A sum of squares for the transverse-field Ising model on a graph of eight sites and eight bonds

Each site has a spin ½ with Pauli matrices X, Y, Z, and a string is a product of these. Enclose the lowest eigenvalue E₀ of
  (a) H = −2Z₁Z₂ − 2Z₂Z₃ − 2Z₂Z₄ − 2Z₃Z₅ − 2Z₃Z₆ − 2Z₄Z₆ − 2Z₄Z₇ − 2Z₆Z₈ − X₁ − X₂ − X₃ − X₄ − X₅ − X₆ − X₇ − X₈
  (b) H = 3Z₁Z₂ − Z₂Z₃ − Z₂Z₄ + 3Z₃Z₅ − Z₃Z₆ − Z₄Z₆ + 3Z₄Z₇ + 3Z₆Z₈ − X₁ − 2X₂ − 2X₃ − 2X₄ − X₅ − 2X₆ − X₇ − X₈

Bounds are rounded outwards (lower ones down, upper ones up). Unless stated otherwise, percentages come from the rounded numbers as printed.

(a) Giving each term its own lowest eigenvalue, E₀ ≥ −24. The aim is to write the energy as a constant plus squares A†A, whose means cannot be negative. H is unchanged by the site permutations (1 5 8 7)(2 3 6 4) and (1 8)(2 6). Average the ground state over the group that these generate, and write ≃ between operators that then have equal means. Then H ≃ −8Z₁Z₂ − 8Z₂Z₃ − 4X₁ − 4X₂. In A†A, two strings with real coefficients leave a cross term only if they commute, and a relative factor i reverses that. Take
  A₁ = 9 − 4Z₁Z₂ − 4Z₂Z₄ − 2X₁ − 2X₂
    A₁² = 121 − 72Z₁Z₂ − 72Z₂Z₄ − 36X₁ − 36X₂ + 32Z₁Z₄ + 16X₁Z₂Z₄ + 8X₁X₂ ≃ 121 − 72Z₁Z₂ − 72Z₂Z₃ − 36X₁ − 36X₂ + 32Z₁Z₃ + 16X₁Z₂Z₃ + 8X₁X₂
  A₂ = 3 + 2iZ₃Y₆ − 2iY₆Z₈ + 2iZ₆Y₈ − 4Z₄Z₈
    A₂†A₂ = 37 − 24Z₄Z₈ − 8Z₃Z₈ − 8X₆X₈ − 16Z₄Z₆X₈ ≃ 37 − 32Z₁Z₃ − 8X₁X₂ − 16X₁Z₂Z₃
Let W = A₁² + A₂†A₂, and compare it with the energy term by term:
operator | coefficient in W | in 9H
Z₁Z₂ | −72 | −72
Z₂Z₃ | −72 | −72
X₁ | −36 | −36
X₂ | −36 | −36
Z₁Z₃ | 32 − 32 = 0 | 0
X₁Z₂Z₃ | 16 − 16 = 0 | 0
X₁X₂ | 8 − 8 = 0 | 0
1 | 121 + 37 = 158 | 0
So 9H ≃ W − 158. As ⟨W⟩ ≥ 0, E₀ ≥ −158/9 ≥ −17.5556.

For an upper bound, take these blocks side by side (unnormalized, with Z = 1 on ↑):
  4|↑⟩ + |↓⟩ on site 1, with ⟨X₁⟩ = 8/17, ⟨Z₁⟩ = 15/17
  7|↑↑⟩ + |↑↓⟩ + |↓↑⟩ on sites 2 and 3, with ⟨X₂⟩ = ⟨X₃⟩ = 14/51, ⟨Z₂⟩ = ⟨Z₃⟩ = 49/51, ⟨Z₂Z₃⟩ = 47/51
  7|↑↑⟩ + |↑↓⟩ + |↓↑⟩ on sites 4 and 6, with ⟨X₄⟩ = ⟨X₆⟩ = 14/51, ⟨Z₄⟩ = ⟨Z₆⟩ = 49/51, ⟨Z₄Z₆⟩ = 47/51
  4|↑⟩ + |↓⟩ on site 5, with ⟨X₅⟩ = 8/17, ⟨Z₅⟩ = 15/17
  4|↑⟩ + |↓⟩ on site 7, with ⟨X₇⟩ = 8/17, ⟨Z₇⟩ = 15/17
  4|↑⟩ + |↓⟩ on site 8, with ⟨X₈⟩ = 8/17, ⟨Z₈⟩ = 15/17
A term's mean is the product of its parts' means in the blocks. This gives ⟨H⟩ = −2·(15/17)·(49/51) − 2·(47/51) − 2·(49/51)·(49/51) − 2·(49/51)·(15/17) − 2·(49/51)·(49/51) − 2·(47/51) − 2·(49/51)·(15/17) − 2·(49/51)·(15/17) − 8/17 − 14/51 − 14/51 − 14/51 − 8/17 − 14/51 − 8/17 − 8/17 ≤ −17.1410.

Hence −17.5556 ≤ E₀ ≤ −17.1410, a gap of 2.4% of the trial energy's depth below the spectrum's mean (at 0). Numerically (uncertified) E₀ ≈ −17.3033, so the lower bound has 61% of the slack. Of the unrounded lower bound's slack in the ground state, in shares rounded to add up, the squares in turn hold 50%, 50%.

(b) Term by term, E₀ ≥ −28. Average as before. Then H ≃ 12Z₁Z₂ − 4Z₂Z₃ − 4X₁ − 8X₂. Take
  A₁ = 8 + 6Z₄Z₇ − 4X₄ − 2X₇ − iY₄Z₆
    A₁†A₁ = 121 + 96Z₄Z₇ − 64X₄ − 32X₇ − 12X₄Z₆Z₇ + 16X₄X₇ − 8Z₄Z₆ ≃ 121 + 96Z₁Z₂ − 64X₂ − 32X₁ − 12Z₁X₂Z₃ + 16X₁X₂ − 8Z₂Z₃
  A₂ = 9X₄ − 5X₇ + 8iZ₂Y₄ + 4Z₂Z₇
    A₂†A₂ = 186 − 90X₄X₇ − 144Z₂Z₄ + 72Z₂X₄Z₇ ≃ 186 − 90X₁X₂ − 144Z₂Z₃ + 72Z₁X₂Z₃
Let W = 6A₁†A₁ + A₂†A₂:
operator | in W | in 48H
Z₁Z₂ | 6·96 = 576 | 576
Z₂Z₃ | 6·(−8) − 144 = −192 | −192
X₁ | 6·(−32) = −192 | −192
X₂ | 6·(−64) = −384 | −384
Z₁X₂Z₃ | 6·(−12) + 72 = 0 | 0
X₁X₂ | 6·16 − 90 = 6 | 0
1 | 6·121 + 186 = 912 | 0
So 48H ≃ W − 912 − 6X₁X₂. As ⟨W⟩ ≥ 0 and no string's mean exceeds 1 in size, E₀ ≥ (−912 − 6)/48 = −153/8 = −19.125.

For an upper bound, take these blocks side by side:
  |↑↑⟩ + |↑↓⟩ + 5|↓↑⟩ + |↓↓⟩ on sites 1 and 2, with ⟨X₁⟩ = ⟨X₂⟩ = 3/7, ⟨Z₂⟩ = 6/7, ⟨Z₁Z₂⟩ = −6/7
  |↑↑⟩ + 5|↑↓⟩ + |↓↑⟩ + |↓↓⟩ on sites 3 and 5, with ⟨X₃⟩ = ⟨X₅⟩ = 3/7, ⟨Z₃⟩ = 6/7, ⟨Z₃Z₅⟩ = −6/7
  |↑↑⟩ + 5|↑↓⟩ + |↓↑⟩ + |↓↓⟩ on sites 4 and 7, with ⟨X₄⟩ = ⟨X₇⟩ = 3/7, ⟨Z₄⟩ = 6/7, ⟨Z₄Z₇⟩ = −6/7
  |↑↑⟩ + 5|↑↓⟩ + |↓↑⟩ + |↓↓⟩ on sites 6 and 8, with ⟨X₆⟩ = ⟨X₈⟩ = 3/7, ⟨Z₆⟩ = 6/7, ⟨Z₆Z₈⟩ = −6/7
This gives ⟨H⟩ = 3·(−6/7) − (6/7)·(6/7) − (6/7)·(6/7) + 3·(−6/7) − (6/7)·(6/7) − (6/7)·(6/7) + 3·(−6/7) + 3·(−6/7) − 3/7 − 2·(3/7) − 2·(3/7) − 2·(3/7) − 3/7 − 2·(3/7) − 3/7 − 3/7 = −900/49 ≤ −18.3673.

Hence −19.125 ≤ E₀ ≤ −18.3673, a gap of 4.1% of the trial energy's depth below the spectrum's mean (at 0). Numerically E₀ ≈ −18.4849, so the lower bound has 84% of the slack. The squares hold 19%, 70%, and the leftover terms 11%.